Contact forces on a line: energy bounds for AAB, ABB and AABB with masses 1 : 6

Particles on a continuous line, at zero total momentum, have H = Σpᵢ²/2mᵢ − Σgᵢⱼ δ(xᵢ − xⱼ), with ħ = 1, masses m_A = 1 and m_B = 6, and couplings g_AA = 0, g_AB = 1 and g_BB = 1. Like particles are bosons. Bound the bottom E of the spectrum of AAB, ABB and AABB, and test its stability.

Bounds given as decimals are rounded outwards (lower ones down, upper ones up), and decimal values of ε down. Percentages come from the printed numbers.

Pairs. If the kinetic energy is shared out as Σaᵢⱼpᵢⱼ², with pᵢⱼ conjugate to xᵢ − xⱼ, each attractive pair contributes at least −g²/4a. With μ the reduced mass, the naive a = 1/[2μ(N − 1)], for N particles, drops the pairs' overall motion, and Hall and Post's a = (mᵢ + mⱼ)/(2μΣm) does not. Their optimized version also mixes spectators' momenta into each pᵢⱼ (particles are numbered alphabetically). Percentages are gaps to the best upper bound, relative to its size.
For AAB, the attractive pairs AB get a = 7/24 and E ≥ 2 × (−6/7) = −12/7 (100%), or a = 49/96 and E ≥ 2 × (−24/49) = −48/49 (14%). With p₁₃ = (p₁ − p₃)/2 − (161/376)p₂, the shares can be a = 0.58032, rounded down, and E ≥ −0.8616 (0.28%).
For ABB, the attractive pairs AB and BB get a = (7/24, 1/12) and E ≥ 2 × (−6/7) − 3 = −33/7 (58%), or a = (49/156, 2/13) and E ≥ 2 × (−39/49) − 13/8 ≥ −3.217 (7.8%). With p₁₂ = (p₁ − p₂)/2 − (3/8)p₃ and p₂₃ = (p₂ − p₃)/2, the shares can be a = (0.30814, 0.15703), rounded down, and E ≥ −3.215 (7.8%).
For AABB, the attractive pairs AB and BB get a = (7/36, 1/18) and E ≥ 4 × (−9/7) − 9/2 = −135/14 (115%), or a = (7/24, 1/7) and E ≥ 4 × (−6/7) − 7/4 = −145/28 (15%). With p₁₃ = (p₁ − p₃)/2 − (78/193)p₂ − (147/386)p₄ and p₃₄ = (p₃ − p₄)/2, the shares can be a = (0.30575, 0.14929), rounded down, and E ≥ −4.946 (10%).

Orderings. Cut space into the orderings of the particles, and split each contact's g into shares y and y′ for the two orderings that meet there. In one ordering, give the particles numbers u that step up by y from left to right. Completing the squares |∂ᵢΨ + 2mᵢuᵢΨ|², with Σmu shifted to 0, absorbs those shares and leaves the energy ε = −2[Σmu² − (Σmu)²/Σm], so E ≥ min ε. One choice is y = g/2. Another is Barta's, 2mᵢuᵢ = −∂ᵢ ln ψ for ψ = exp(−Σκᵢⱼ|xᵢ − xⱼ|) with κ = μg, and then ε is ψ's local energy. Mirror images are counted together.
For AAB, κ = 0 (AA) and 6/7 (AB).
ordering | ε for y = g/2 | 2mu from ψ | its ε
AAB | −3/4 | −6/7, −6/7, 12/7 | −48/49
ABA | −1 | −6/7, 0, 6/7 | −36/49
Halving is limited by ABA, where u = (0, 1/2, 1) and E ≥ −2[5/2 − 4²/8] = −1 (16%). Barta's choice is limited by AAB, and gives E ≥ −48/49 (14%).
For ABB, κ = 6/7 (AB) and 3 (BB).
ordering | ε for y = g/2 | 2mu from ψ | its ε
ABB | −33/13 | −12/7, −15/7, 27/7 | −303/98
BAB | −6 | −27/7, 0, 27/7 | −243/98
Halving is limited by BAB, where u = (0, 1/2, 1) and E ≥ −2[25/4 − (13/2)²/13] = −6 (101%). Barta's choice is limited by ABB, and gives E ≥ −303/98 (3.6%).
For AABB, κ = 0 (AA), 6/7 (AB) and 3 (BB).
ordering | ε for y = g/2 | 2mu from ψ | its ε
AABB | −24/7 | −12/7, −12/7, −9/7, 33/7 | −69/14
ABAB | −55/7 | −12/7, −3, 0, 33/7 | −57/14
ABBA | −15/4 | −12/7, −3, 3, 12/7 | −435/98
BAAB | −6 | −33/7, 0, 0, 33/7 | −363/98
Halving is limited by ABAB, where u = (0, 1/2, 1, 3/2) and E ≥ −2[16 − 13²/14] = −55/7 (75%). Barta's choice is limited by AABB, and gives E ≥ −69/14 (9.8%).

Best shares. Maximizing min ε, with y + y′ ≥ g at each contact, is a convex problem, whose solution is rounded here. The last column compares its multipliers with the orderings' probabilities in the best one-term trial state, each rounded so that they add up to 1. For AAB:
ordering | y | ε | probability
AAB | 0, 0.536 | −0.8619 | 0.536 / 0.509
ABA | 0.464, 0.464 | −0.8612 | 0.464 / 0.491
So E ≥ −0.8619, and with six decimals in y, E ≥ −0.8616 (0.28%, 0.05 s).
For ABB:
ordering | y | ε | probability
ABB | 0.647, 0.5 | −2.986 | 0.836 / 0.821
BAB | 0.353, 0.353 | −2.991 | 0.164 / 0.179
So E ≥ −2.991, and with six decimals in y, E ≥ −2.9863 (0.11%, <0.01 s).
For AABB:
ordering | y | ε | probability
AABB | 0, 0.685, 0.5 | −4.498 | 0.378 / 0.360
ABAB | 0.567, 0.315, 0.385 | −4.495 | 0.238 / 0.247
ABBA | 0.615, 0.5, 0.615 | −4.493 | 0.345 / 0.349
BAAB | 0.433, 0, 0.433 | −4.500 | 0.039 / 0.044
So E ≥ −4.500, and with six decimals in y, E ≥ −4.4953 (0.13%, 0.02 s).

Upper bounds. The state exp(−Σ c × gap between neighbours) is continuous if each rate c depends only on the two groups that the gap separates, and an ordering then has weight Π1/c, as does its mirror image.
For AAB, ψ has c = 6/7 (A|AB) and 12/7 (B|AA), and the weighted mean of its ε gives E ≤ −6/7. Rates (0.88, 1.7) give −0.8585, and a sum of six such terms gives −0.8592 (0.1 s).
For ABB, ψ has c = 12/7 (A|BB) and 27/7 (B|AB), and the weighted mean of its ε gives E ≤ −2.980. Rates (1.7, 3.9) give −2.9817, and a sum of six such terms gives −2.9831 (0.09 s).
For AABB, ψ has c = 12/7 (A|ABB), 33/7 (B|AAB), 24/7 (AA|BB) and 33/7 (AB|AB), and the weighted mean of its ε gives E ≤ −4.482. Rates (1.7, 4.8, 3.3, 4.8) give −4.4868, and a sum of six such terms gives −4.4894 (0.8 s).

Result. The same method bounds the fragments, whose energies are the break-up thresholds. For AAB, −0.8616 ≤ E ≤ −0.8592. The thresholds obey E(AB) ≥ −3/7 and E(AA) ≥ 0, so AAB is stable by at least 0.43. For ABB, −2.9863 ≤ E ≤ −2.9831. The thresholds obey E(BB) ≥ −3/2 and E(AB) ≥ −3/7, so ABB is stable by at least 1.4. For AABB, −4.4953 ≤ E ≤ −4.4894. The thresholds obey E(ABB) ≥ −2.9863, E(BB) + E(AA) ≥ −1.5000, E(AAB) ≥ −0.8616 and E(AB) + E(AB) ≥ −0.8572, so AABB is stable by at least 1.5.